A one-dimensional cluster A₂B with contact forces

The real line holds two bosons A of mass 2 and one particle B of mass 3. H = Σpᵢ²/2mᵢ + Σgᵢⱼδ(xᵢ − xⱼ) over three pairs (ħ = 1), where g(AA) = 2 and g(AB) = −1. Is A₂B stable, and where is the bottom E of its spectrum?

Decimal bounds, including those on the margin of stability, are rounded outwards (lower ones down, upper ones up). Percentages come from the printed bounds.

A pair of reduced mass μ has the cusp exp(−κ|x|), with κ = −μg: κ(AA) = −2 × 1 = −2 and κ(AB) = 1 × 6/5 = 6/5. So AB is bound at −½ × 6/5 × 1 = −3/5.

Hall–Post: the internal kinetic energy is the sum of the pairs' relative ones with weights (mᵢ + mⱼ)/7, and each weight divides that pair's energy. Dropping the AA repulsion leaves E ≥ −2 × (3/5)/(5/7) = −42/25 = −1.6800.

Barta: E is at least the least Hψ/ψ of any positive ψ. The product ψ of the three cusps cancels every δ, and decays in each gap at the rate a = Σκ of the pairs spanning it. With vᵢ = −∂ᵢ ln ψ/mᵢ, the two orderings up to reflection have
ordering | a | v | Hψ/ψ = −Σ½mv²
AAB | −4/5, 12/5 | 2/5, −8/5, 4/5 | −4/25 − 64/25 − 24/25 = −92/25
ABA | −4/5, −4/5 | 2/5, 0, −2/5 | −4/25 − 4/25 = −8/25
The least value, in AAB, proves E ≥ −92/25 = −3.6800. The rate between A and AB is −4/5, so ψ is not normalizable and is no trial state.

The v need not be a gradient. Squaring ∂ᵢ + mᵢvᵢ proves E ≥ −max Σ½mv² whenever the separation speeds of two neighbours, before and after their exchange, add up to at least −2g: −4 for AA and 2 for AB. The optimum rounds to this, with v reversed and negated in mirror images.
ordering | v | Σ½mv²
AAB | 0, −0.78, 0.51 | 0.99855
ABA | −0.71, 0, 0.71 | 1.0082
In AAB, for instance, AA has 2 × (−0.78) = −1.56 and AB has 1.29 + 0.71 = 2 with ABA. Hence E ≥ −1.0082.

For an upper bound, let the rate in a gap depend freely on the two groups that it separates: a = 0.49 for A–AB and 1.9 for B–A₂.
ordering | probability | v | Σ½mv² | contacts Σga
AAB | 0.3403 | −0.245, −0.705, 19/30 | 1.159 | 0.98 − 1.9 = −0.92
ABA | 0.6597 | −0.245, 0, 0.245 | 0.1201 | −0.49 − 0.49 = −0.98
The unrounded entries give E ≤ −0.4860, and sums of 3, 8 and 24 such functions, with identical particles told apart and then symmetrized, give −0.6250, −0.6498 and −0.6529 (0.73 s).

Against E ≤ −0.6529, relative gaps are 157% for Hall–Post, 464% for Barta and 53% for the unrounded v, whose bound is −1.0020 (6 ms). Dropping the AA repulsion lowers that to −1.253. Uncertified, the optimum's multipliers (and the trial state) give probability 0.354 (0.532) to ABA and 0.646 (0.468) to AAB, while ⟨δ⟩ is under 0.01 (0.07) for AA and 1.00 (0.72) for AB.

Thresholds are −3/5 for A + AB and 0 for B + A₂. So A₂B is stable, by at least 0.0529 and at most 0.4020, against A + AB.